Bounds on the strength of the ¹A₁ → ¹B₂ line of 4-chloropyridine

4-Chloropyridine, C₅H₄ClN, is the planar ring N–CH–CH–C(Cl)–CH–CH, numbered 1 to 6 in that order, with Cl7 on C4. The ring atoms lie on a circle in the yz plane, with z pointing from its centre to N1 and numbers increasing from +z towards +y, and outside bonds are radial. Its bonds, and their symmetric copies, are N1–C2 = 1.33, C2–C3 = 1.40, C3–C4 = 1.40, C4–Cl7 = 1.74 and C–H = 1.09 Å. Ĥ is the Coulomb Hamiltonian of 8 π electrons (50 more are frozen) in 7 orbitals: π₁² π₂² π₃² π₄² of Hartree–Fock (RHF) in cc-pVDZ, and the 3 virtual π combinations closest to the STO-3G space. Its rounded integrals define a finite-basis problem, not the continuum one. Energies are in mEh, with totals counted from E(RHF) = −705.631 Eh. The Fock levels are π₁ −567 (20% on C4), π₂ −499 (61% on Cl7), π₃ −373 (25% on C4), π₄ −360 (26% each on C3 and C5), π₅ 194 (35% on C4), π₆ 211 (26% each on C2 and C6) and π₇ 430. Percentages are uncertified weights of orbitals on atoms and, below, of vectors in excitations i → a of the RHF determinant (only the largest are listed). The active orbitals are then relaxed to minimize the mean energy of the two states below (CASSCF), and keep their names.

ψ₀ is the lowest of 260 ¹A₁ states and ψ₁ the lowest of 230 ¹B₂ states (in C₂v), ω above it. Bound T = |⟨ψ₁|Σy|ψ₀⟩|, with the sum over electrons, in bohr, and this component's oscillator strength f = ⅔ωT² (ω in Eh), given sharp floors under the next level of each symmetry. The trial pairs φ₀, φ₁ start from the determinant with RHF's occupations and its best combination of single excitations (rank 0/1), and are improved by the Ritz method in their Krylov spaces. Bounds are rounded outwards. Widths are taken from the printed bounds; other table entries, intermediate steps and diagnostics use unrounded values.

As an exception, the bounds on f come from the printed ones on T and ω. The sines s₀ and s₁ and the margin e are rounded up, and the percentage after “at least” down.

ψ₁ is 44% π₄ → π₅ and 32% π₃ → π₆. The second levels, rounded down and proved by untimed Cholesky factorizations, are β = 226 for ¹A₁ (30% π₃ → π₅) and 230 for ¹B₂ (19% π₄² → π₅ π₆). Filling the highest eigenvalues of y in these orbitals, 2.35, 2.25, 0 and 0, with 8 electrons gives ‖Σy‖ ≤ 9.3.

A trial state with mean energy E and spread σ is within an angle tan θ ≤ σ/(β − E) of its target; call the resulting sines s₀ and s₁. Let t = |⟨φ₁|Σy|φ₀⟩|, and let Δ_j = √(‖Σy φ_j‖² − t²) be the size of whatever else the operator makes of φ_j. Splitting each ψ along and across its φ, Cauchy–Schwarz puts T within e = s₁Δ₀ + s₀Δ₁ + s₀s₁‖Σy‖ of t cos θ₀ cos θ₁.

At Krylov 6, tan θ₀ ≤ 5.654/(226 + 75.000) and tan θ₁ ≤ 8.325/(230 − 110.041), so s₀ = 0.0188 and s₁ = 0.0693. There t = 0.2655, Δ₀ = 2.12 (39% π₃ → π₆ and 39% π₄ → π₅) and Δ₁ = 1.77 (26% π₄² → π₅² and 15% π₃ → π₇). So e = 0.0693×2.12 + 0.0188×1.77 + 0.0188×0.0693×9.3 ≈ 0.193, and T lies between 0.9974×0.2655 − e and 0.2655 + e, in [0.07, 0.46]. Temple's corrections σ²/(β − E) are 0.106 and 0.578, which put ω in [184.46, 185.15] about E₁ − E₀ = 185.041.
trial pair | dimensions | ms | t | Δ₀ | Δ₁ | s₀ | s₁ | T | ω | f
rank 0/1 | 1/5 | 0.2 | 0.3888 | 2.75 | 2.71 | no bound, as E > β | – | – | – | –
Krylov 2 | 2/2 | 0.3 | 0.3286 | 2.33 | 1.97 | 0.332 | 0.797 | [0, 5.3] | [19, 228] | [0, 4.3]
Krylov 4 | 4/4 | 0.6 | 0.2806 | 2.13 | 1.76 | 0.0944 | 0.213 | [0, 1.1] | [179.4, 187.8] | [0, 0.16]
Krylov 6 | 6/6 | 0.8 | 0.2655 | 2.12 | 1.77 | 0.0188 | 0.0693 | [0.07, 0.46] | [184.46, 185.15] | [0, 0.027]
Krylov 8 | 8/8 | 1 | 0.2560 | 2.12 | 1.77 | 0.00816 | 0.0281 | [0.17, 0.34] | [184.89, 185.02] | [0.003, 0.015]
Krylov 12 | 12/12 | 1 | 0.2463 | 2.13 | 1.76 | 0.000557 | 0.00595 | [0.232, 0.260] | [184.976, 184.982] | [0.0066, 0.0084]
Krylov 16 | 16/16 | 2 | 0.2439 | 2.13 | 1.76 | 4.98×10⁻⁵ | 0.00146 | [0.2407, 0.2471] | [184.979, 184.980] | [0.00714, 0.00753]
Krylov 24 | 24/24 | 3 | 0.2443 | 2.13 | 1.76 | 2.75×10⁻⁷ | 4.74×10⁻⁵ | [0.24415, 0.24436] | [184.979, 184.980] | [0.007350, 0.007364]

At Krylov 16, 97% of e comes from the upper state's angle alone; the upper state is 120 below its β, and the lower one 301. At Krylov 24, where one trial state is all but exact, T's interval, of first order in the errors, is 0.086% of its middle wide, while ω's, of second order, is 0.00054%. This space has no diffuse or outer correlating orbitals, so the real line can lie far from the model's. The starting pair gives f = 0.0246, at least 234% too high.